Torsional levels of 4-phenylpyrimidine

Let φ be the N–C–C–C dihedral angle of 4-phenylpyrimidine (SMILES c1ccc(-c2ccncn2)cc1). In cm⁻¹, on 2π-periodic functions,

H = −F d²/dφ² + V, F = 0.398, V = 498 − 656 cos 2φ + 242 cos 4φ + 38 cos 6φ.

V was fitted to MP2/def2-TZVP energies along a relaxed scan (rms error 5 cm⁻¹), and F to the inverse reduced moment of inertia; the rounded numbers define H. Let E₀ < E₁ < … be the levels whose states are even in φ and have period π. Bound the ground level E₀ and the spacings above it, and find what they prove about the shape of 4-phenylpyrimidine. All claims are about this model, not about experiment.

Bounds, including derived ones, the tabulated min U and any figure marked "at least" or "at most", are rounded outwards (lower ones down, upper ones up). Percentages come from the printed numbers.

Between 0° and 90°, V peaks at 0° (122.0) and 90° (1358.0). The well at 26° has V = 0.866 and V″ = 3794.87, so its harmonic quantum is √(2·0.398·3794.87) = 54.961 and its harmonic ground level 28.347.

For any S(φ), Barta's inequality with exp S gives E₀ ≥ min U, where U = V − 0.398(S″ + S′²). A cosine series S makes U a polynomial in cos 2φ, whose minimum is checked by Sturm's theorem.

S = 12.8 cos 2φ − 4.9 cos 4φ gives U ≈ 291.14 − 435.92 cos 2φ + 341.21 cos 4φ − 161.70 cos 6φ + 76.45 cos 8φ, with the minima 19.78 at 24° and 22.73 at 48°.

S = 1.95 cos 2φ + 0.615 cos 4φ − 1.886 cos 6φ gives a U with the minima 25.35 at 21° and 25.36 at 31°.

S = 13.841 cos 2φ − 6.483 cos 4φ + 0.819 cos 6φ − 0.586 cos 8φ gives a U with the minima 25.97 at 21°, 25.98 at 31° and 26.07 at 65°.

cosines in S | best min U found | distance to the upper bound 27.412717, relative to the zero-point energy 26.5 | time
1 | 0.8 | 100% | 60 ms
2 | 19.7 | 29% | 90 ms
3 | 25.3 | 8.0% | 100 ms
4 | 25.9 | 5.7% | 200 ms
6 | 27.00 | 1.6% | 300 ms
8 | 27.24 | 0.65% | 400 ms
12 | 27.362 | 0.19% | 900 ms

Excited levels need another argument. Keep cos mφ for even m ≤ M. Within the omitted waves H ≥ 0.398m², and only the first 3 of them couple back, so a finite matrix bounds every level from below. That floor passes E₁ only from m ≈ √(77.01/0.398) = 13.9. The upper ends are Ritz values, and the results after this table use M = 48.

M | E₀ | E₁ | time
8 | [−156, 40] | [14, 108] | 6 ms
16 | [−72, 28] | [27, 83] | 6 ms
24 | [27.347, 27.426] | [61, 78] | 9 ms
32 | [27.41261, 27.41278] | [77.01408, 77.01451] | 10 ms
40 | [27.412716, 27.412717] | [77.014351, 77.014353] | 10 ms
48 | [27.412716, 27.412717] | [77.014352, 77.014353] | 20 ms

In this table Barta's bound with 4 cosines is passed at M = 24. The lowest harmonic level, 28.347, is too high by at least 0.93.

With E₁ in [77.014352, 77.014353], the spacing E₁ − E₀ is 49.601 to 49.602. The same truncation works in the other sectors, where the bounds are subtracted before rounding. Among sin mφ with even m, the lowest level is 0.011576 to 0.011577 above E₀. Among cos mφ with odd m, the lowest level is at most 8×10⁻¹⁰ above E₀. Among sin mφ with odd m, the lowest level is 0.011576 to 0.011577 above E₀. E₀ is about 94.6 below the lowest peak, at 0°.

Gaps and ratios use the printed bounds unless stated. Intermediate decimals and uncertified values are each rounded from full precision, but the harmonic levels use the printed ones.